Quantum energy of a crystal with the corner-linked octahedra structure at T = 1/2

An infinite crystal has lattice vectors (2, 0, 0), (0, 2, 0) and (0, 0, 2), with A of mass 1 at (0, 0, 0) and B of mass 3 at (1, 0, 0), (0, 1, 0), (0, 0, 1). Each pair along a unit vector n has energy ½κ(n·(u − u′))² in its displacements, with κ = 6 at distance 1 and κ = 1 at distance √2. With ħ and Boltzmann's constant 1, bound W, the excess of the quantum over the classical mean energy per mode.

Bounds are rounded outwards (lower ones down, upper ones up), and the gaps between them come from the printed numbers.

W is the mean of g = T(y coth y − 1), y = √x, over the eigenvalues x = ω² of D, the matrix of force constants with each row divided by the mass of its site. As a sum of 2Tx/(x + ν²) over Matsubara frequencies ν, g(x) has derivatives of alternating sign. Since (a − b)² ≤ 2a² + 2b² for each spring, x is at most twice the highest ω² of one atom with the rest clamped, so x ≤ 24.

Site A has six springs of 6 to mass 3, so its own block of D has eigenvalues 12, 12, 12 and it adds to tr D² 3×12² + 6×12 = 504.
Each of the three sites B has two springs of 6 to mass 1 and eight springs of 1 to mass 3, so its own block of D has eigenvalues 2/3, 2/3, 16/3 and it adds to tr D² 2×(2/3)² + (16/3)² + 2×12 + 8×1/9 = 488/9.

For k = 0, 1, …, the moments mₖ = ⟨xᵏ⟩ begin 1, 14/3, 500/9, 42341/54, 933206/81, 83662843/486. The means of (24 − x)xᵏ begin 58/3, 508/9, 29659/54, 591070/81, 50718821/486.

A Gauss, Radau or Lobatto rule replaces the spectrum by a few weighted nodes with the same moments up to order K, fixing none, one or both ends of x's range as nodes. The others are the roots of a polynomial that is orthogonal under the weight which vanishes at those ends. The rule integrates a Hermite interpolant of g, whose remainder has one sign, so rules with a node at 0 give lower bounds and the others upper bounds.
K = 1: Lobatto gives (29/36) g(0) + (7/36) g(24), so W ≥ 0.379.
   Gauss gives g(14/3), so W ≤ 0.610.
K = 2: Radau gives (76/125) g(0) + (49/125) g(250/21), so W ≥ 0.481.
   Radau gives (841/917) g(254/87) + (76/917) g(24) ≈ 0.378 + 0.162, so W ≤ 0.540.
K = 3: Lobatto gives 0.5639 g(0) + 0.4065 g(9.731) + 0.02963 g(24) ≈ 0 + 0.433 + 0.058, so W ≥ 0.491.
   Gauss, from the roots of 5472x² − 85023x + 92774, gives 0.7354 g(1.181) + 0.26455 g(14.357) ≈ 0.135 + 0.369, so W ≤ 0.504.
K = 4: Radau, from the roots of 556644x² − 9918536x + 24550573, gives 0.3743 g(0) + 0.38931 g(2.9704) + 0.23641 g(14.848) ≈ 0 + 0.16290 + 0.33769, so W ≥ 0.5005.
   Radau, from the roots of x² − 14.809848x + 14.828944, gives 0.7208544 g(1.080056) + 0.27374 g(13.730) + 0.005403 g(24) ≈ 0.12128 + 0.37090 + 0.01053, so W ≤ 0.5028.

Gaps are relative to the last row's midpoint, W ≈ 0.501, and K = 9 is skipped.
K | W ≥ | W ≤ | gap/W
5 | 0.50103 | 0.50160 | 0.11%
6 | 0.50134 | 0.50149 | 0.030%
7 | 0.501373 | 0.501413 | 0.0080%
8 | 0.5014032 | 0.5014091 | 0.0012%
10 | 0.50140471 | 0.50140509 | 7.6×10⁻⁵%
These rules and 12 exact moments took 1 s. The Wigner–Kirkwood series begins 7/9 − 50/81 + 42341/51030 − 466603/382725 ≈ −0.2289, with growing terms from the second on. At K = 8, knowing only x ≤ 48 gives W ≤ 0.5014105, and having no ceiling W ≤ 0.5014123, which multiply the gap by 1.2 and 1.5.

Taking diagonal elements on A alone, with moments 1, 12, 168, 2432, 107200/3, 4776760/9, …, bounds its kinetic energy per coordinate: 0.84339668 ≤ ⟨p²/2m⟩ ≤ 0.84339679, where classically it is 1/4.